Choosing moments to bound the energy of heptafulvalene in the Pariser–Parr–Pople model

The molecule is C₁₄H₁₂, with the SMILES C1=CC=CC(=C2C=CC=CC=C2)C=C1. Its 14 carbons, numbered in that order, have one π orbital each, and the 15 bonds are 1–2–…–12, 13–14, 1–14, 5–13 and 6–12. The Hamiltonian is H = −Σ tᵢⱼhᵢⱼ + U Σ nᵢ↑nᵢ↓ + Σ Vᵢⱼ(nᵢ − 1)(nⱼ − 1), where hᵢⱼ = Σσ (c†ᵢσ cⱼσ + h.c.) hops along a bond. The hopping tᵢⱼ is 2.6 eV on 1–2, 3–4, 5–6, 7–8, 9–10, 11–12 and 13–14, and 2.2 eV on the other bonds, with U = 8 eV. The geometry is idealized as flat, with bonds of 1.4 Å, regular rings and radial bonds from the rings; 4–5–6–7 is trans. The last sum has each pair of atoms once. At r Å apart, Vᵢⱼ is the screened form U/(2√(1 + 0.6117r²)) rounded to 0.01 eV, which at the shortest distances gives 2.70 eV at 1.40 Å, 1.90 eV at 2.37 Å and 1.81 eV at 2.52 Å.

E₀ is the lowest energy of this finite lattice model with 14 π electrons. Which of 11 families of constraints raise a lower bound on it most cheaply?

Bounds are rounded outwards (lower ones down, upper ones up). Unless stated otherwise, gaps and percentages come from the printed numbers.

The Hückel levels are −5.367, −4.565, −3.617, −3.062 (twice), −2.317, 0.016, 1.323 (twice), 1.683, 3.768, 4.340 (twice) and 5.200 eV, so 14 free electrons close a shell below a gap of 1.307 eV, at a total of −43.95 eV. With the interaction, the best determinant found, which breaks spin symmetry with |n↑ − n↓| up to 0.39, gives E₀ ≤ −24.882 eV, and a matrix-product state of bond dimension 200 gives E₀ ≤ −28.122 eV. Their difference, 3.240 eV, serves as the correlation energy.

A ground state makes the matrix ⟨A†B⟩ positive semidefinite for A, B in any list of operators, and has ⟨A†(Σnᵢ − 14)⟩ = 0, so the least ⟨H⟩ under these conditions is a lower bound. The first list has 1, cᵢσ, nᵢ, nᵢ↑nᵢ↓, cᵢ↑cᵢ↓, the spins Sᵢ and their adjoints. Averaging over spin rotations and the four permutations of the atoms that preserve H leaves 194 unknown moments, and the bound is −43.833 eV. No state has the optimal moments found. They make atom 1 empty, single and double with probabilities p₀ = 0.000, p₁ = 1.000 and p₂ = 0.000, for which Cauchy–Schwarz limits √(⟨h₁₂⟩² + ⟨h₁,₁₄⟩²) to √(8p₁)(√p₀ + √p₂) = 0.00, yet they have √(1.667² + 0.817²) = 1.86.

At atom 5 the equations of motion are
  [c₅↑, H] = −2.2c₄↑ − 2.6c₆↑ − 2.2c₁₃↑ + 8n₅↓c₅↑ + φc₅↑,
  [n₅↓c₅↑, H] = 8n₅↓c₅↑ + φn₅↓c₅↑ − 2.2(n₅↓c₄↑ − S⁻₅c₄↓ + c†₄↓c₅↑c₅↓) − 2.6(n₅↓c₆↑ − S⁻₅c₆↓ + c†₆↓c₅↑c₅↓) − 2.2(n₅↓c₁₃↑ − S⁻₅c₁₃↓ + c†₁₃↓c₅↑c₅↓),
where φ = 2.7(n₄ − 1) + 2.7(n₆ − 1) + 2.7(n₁₃ − 1) + 1.9(n₇ − 1) + … is the potential of the other atoms.
They suggest some of these 11 candidates, each taken together with adjoints, spin-rotated images and i ↔ j:
- Hubbard operators: nᵢ↓cᵢ↑ on the 14 atoms
- hops: Σσ c†ᵢσ cⱼσ on the 15 bonds
- spin-flip hops: c†ᵢ↑cⱼ↓ on the 15 bonds
- spin-dressed electrons: Sᶻᵢcⱼ↑ + S⁻ᵢcⱼ↓ on the 15 bonds
- charge-dressed electrons: nᵢcⱼ↑ on the 15 bonds
- spin-3/2 operators: S⁺ᵢcⱼ↓ on the 15 bonds
- exchange operators: Sᵢ·Sⱼ on the 15 bonds
- distant charge dressings: nᵢcₖ↑ on the 18 pairs i, k two bonds apart
- distant hops: c†ᵢσ cₖσ′ on the 18 pairs i, k two bonds apart
- two-site density matrices: ρ ⪰ 0 on the 15 bonds
- three-site density matrices: ρ ⪰ 0 on the 18 connected triples

Each round tries every candidate left. The table gives the share of the remaining gap that it closes, and in brackets the moments that it adds. Of those that close at least 2% and a third of the round's largest share, the best per added moment is kept. A row ends when its family is kept. We stop after six rounds. Figures for sets whose bounds aren't printed use unrounded values.

candidate | round 1 | round 2 | round 3 | round 4 | round 5 | round 6
Hubbard operators | 77% (74) | 66% (61)
hops | 47% (163) | 32% (155) | 21% (155)
spin-flip hops | 4% (117) | 13% (109) | 0% (109) | 17% (104) | 11% (90)
spin-dressed electrons | 0% (214) | 31% (201) | 37% (291) | 49% (291)
charge-dressed electrons | 51% (214) | 28% (201) | 38% (291) | 27% (282) | 20% (455) | 20% (455)
spin-3/2 operators | 0% (139) | 5% (129) | 0% (129) | 6% (129) | 10% (96) | 0.5% (96)
exchange operators | 0% (124) | 0% (124) | 0% (124) | 0% (187) | 0.1% (169) | 0.1% (169)
distant charge dressings | 1% (280) | 4% (280) | 20% (371) | 13% (351) | 14% (591) | 13% (591)
distant hops | 1% (341) | 7% (341) | 0.2% (332) | 10% (453) | 19% (423) | 16% (506)
two-site density matrices | 32% (13)
three-site density matrices | 64% (341) | 47% (328) | 27% (314) | 30% (286) | 24% (235) | 14% (235)

round | added | moments | largest block | seconds for the kept set | E₀ ≥ | gap/correlation energy
1 | two-site density matrices | 207 | 8 | 0.3 | −38.778 | 329%
2 | Hubbard operators | 268 | 8 | 0.3 | −31.738 | 112%
3 | hops | 423 | 16 | 0.5 | −30.990 | 89%
4 | spin-dressed electrons | 714 | 16 | 1.2 | −29.592 | 45%
5 | spin-flip hops | 804 | 16 | 1.6 | −29.431 | 40%
6 | three-site density matrices | 1039 | 16 | 2.5 | −29.242 | 35%

The spin-dressed electrons work together with the two-site density matrices: they raise the bound by under 0.001 eV in round 1, but by 3.276 eV in round 2. Once the Hubbard operators are in, the gain from three-site density matrices falls from 4.984 eV to 0.983 eV. Leaving one family out of the final set multiplies its gap by 1.00 (two-site density matrices), 1.36 (Hubbard operators), 1.45 (hops), 1.75 (spin-dressed electrons), 1.00 (spin-flip hops) and 1.17 (three-site density matrices).

Here are some uncertified moments of the optima found, beside the symmetry-averaged trial state's. Some spin correlations are left out.

moment | round 1 | round 2 | round 6 | trial state
⟨n₁⟩ | 1.000 | 0.999 | 0.993 | 0.993
⟨n₃⟩ | 1.005 | 1.001 | 1.006 | 1.006
⟨n₄⟩ | 0.995 | 0.995 | 0.987 | 0.983
⟨n₅⟩ | 1.000 | 1.009 | 1.029 | 1.037
⟨n₁↑n₁↓⟩ | 0.062 | 0.141 | 0.148 | 0.155
⟨n₃↑n₃↓⟩ | 0.067 | 0.143 | 0.154 | 0.162
⟨n₄↑n₄↓⟩ | 0.062 | 0.137 | 0.145 | 0.151
⟨n₅↑n₅↓⟩ | 0.044 | 0.158 | 0.182 | 0.194
⟨h₁₂⟩ | 1.301 | 1.382 | 1.458 | 1.570
⟨h₁,₁₄⟩ | 1.193 | 0.963 | 0.844 | 0.708
⟨h₃₄⟩ | 1.327 | 1.395 | 1.452 | 1.569
⟨h₄₅⟩ | 0.996 | 0.907 | 0.839 | 0.695
⟨h₅₆⟩ | 1.136 | 1.114 | 1.207 | 1.385
⟨S₁·S₂⟩ | – | – | −0.387 | −0.413
⟨S₁·S₁₄⟩ | – | – | −0.166 | −0.088
⟨S₃·S₄⟩ | – | – | −0.383 | −0.412
⟨S₄·S₅⟩ | – | – | −0.156 | −0.081
⟨S₅·S₆⟩ | – | – | −0.264 | −0.315

With the multipliers checked in interval arithmetic, the families kept give −29.242 ≤ E₀ ≤ −28.122 eV.